Bounds on ground-state correlations in the spinless t–V model on the square lattice at n = 1/2

Spinless fermions move on an infinite two-dimensional lattice. The bond vectors, in the lattice basis, are (1,0), (0,1). Each site has four bonds.

  H = Σ_bonds [−t T_ij + V q_i q_j],

with T_ij = c†_i c_j + h.c. and q_i = n_i − ½. Here t = 1 and V = 3. There are n = 1/2 fermions per site, and e is the ground-state energy per site. What can be proved about ⟨q(00) q(01)⟩ and ⟨T(00,01)⟩ and about other local means, in any ground state averaged over the translations and point symmetries of H? Sites are named by position, so 10 is the site at (1,0).

Bounds and proved ranges are rounded outwards (lower ends down, upper ends up), and a tiny safety margin can shift even round values. Percentages and ratios come from the printed numbers.

Averaging also over the particle–hole symmetry changes none of the means bounded here. The state's expectation values (moments) have the given density, and obey four more kinds of constraint. Minimizing and maximizing a mean over all symmetric moments that do so is a semidefinite program, whose dual certifies the range.

Positivity: ⟨O†O⟩ ≥ 0 for every O on one bond, and for all linear combinations of the following. Operators are taken from windows: those of radius 0 to 4, counted in bonds, around the sites 00 01 hold 2, 8, 18, 32 and 50 sites. The largest supplies c_i. That of radius 3 supplies n_i; c†_i c_j; c_i c_j; q_i c_j. Here a pair i, j is a bond. Adjoints are included. Positivity is also imposed for all O on the sites 00 01 02 10 11 12 21. These involve 522 moments and give e ≥ −1.7220.

Energy: a ground state lies below every trial state. Uncorrelated sites, filled at random, have energy 0. A Hartree–Fock state in a doubled cell (densities that differ by up to 0.92 on equivalent sites) gives e ≤ −1.7067. Separate strips holding 9/10 of the bonds, in matrix-product states of bond dimension 50, give e ≤ −1.5636. So the moments' energy is held below −1.7067.

Stationarity: ⟨[H, O]⟩ = 0 for every number-conserving O. A search among O of low degree gave two independent equations with no new moments, raising the bound to −1.7218.

Stability: the state is a ground state of H − μN for some chemical potential μ, so ⟨O†[H − μN, O]⟩ ≥ 0. This is imposed for linear combinations of one-site operators from the window of radius 3. Particle–hole symmetry allows μ = 0, so they may add or remove particles. For Hermitian O it is the sum rule ⟨[O, [H, O]]⟩ ≥ 0:
  O = q(00) gives 4⟨T(00,01)⟩ ≥ 0.

The table has the proved ranges as constraints are added, and then as some are weakened again.
constraints | ⟨q(00) q(01)⟩ | ⟨T(00,01)⟩ | seconds
single bonds and energy | −0.2500 to −0.0706 | 0.103 to 1.000 | <0.1
positivity and energy | −0.2306 to −0.1952 | 0.161 to 0.268 | 6
+ stationarity | −0.2220 to −0.2036 | 0.187 to 0.243 | 6
+ stability | −0.2220 to −0.2036 | 0.187 to 0.243 | 6
no energy ceiling | −0.2262 to −0.0339 | −0.001 to 0.416 | 4
no energy ceiling and no stability | −0.2262 to 0.2500 | −0.418 to 0.416 | 5
For ⟨q(00) q(01)⟩, stationarity narrows the range by 48%. With no ceiling it is 10 times as wide, and there stability cuts 60% of the range. For ⟨T(00,01)⟩, stationarity narrows the range by 48%. With no ceiling it is 7.4 times as wide, and there stability cuts 50% of the range.

With all constraints, the proved ranges are these, beside uncertified values.
mean | bonds apart | proved range | best trial state
⟨T(00,01)⟩ | 1 | 0.187 to 0.243 | 0.194
⟨q(00) q(01)⟩ | 1 | −0.2220 to −0.2036 | −0.2199
⟨q(00) q(11)⟩ | 2 | 0.186 to 0.213 | 0.210
⟨q(00) q(20)⟩ | 2 | 0.186 to 0.216 | 0.211

The energy itself is known to 0.88% of the 1.7067 gained over the uncorrelated sites: −1.7218 ≤ e ≤ −1.7067.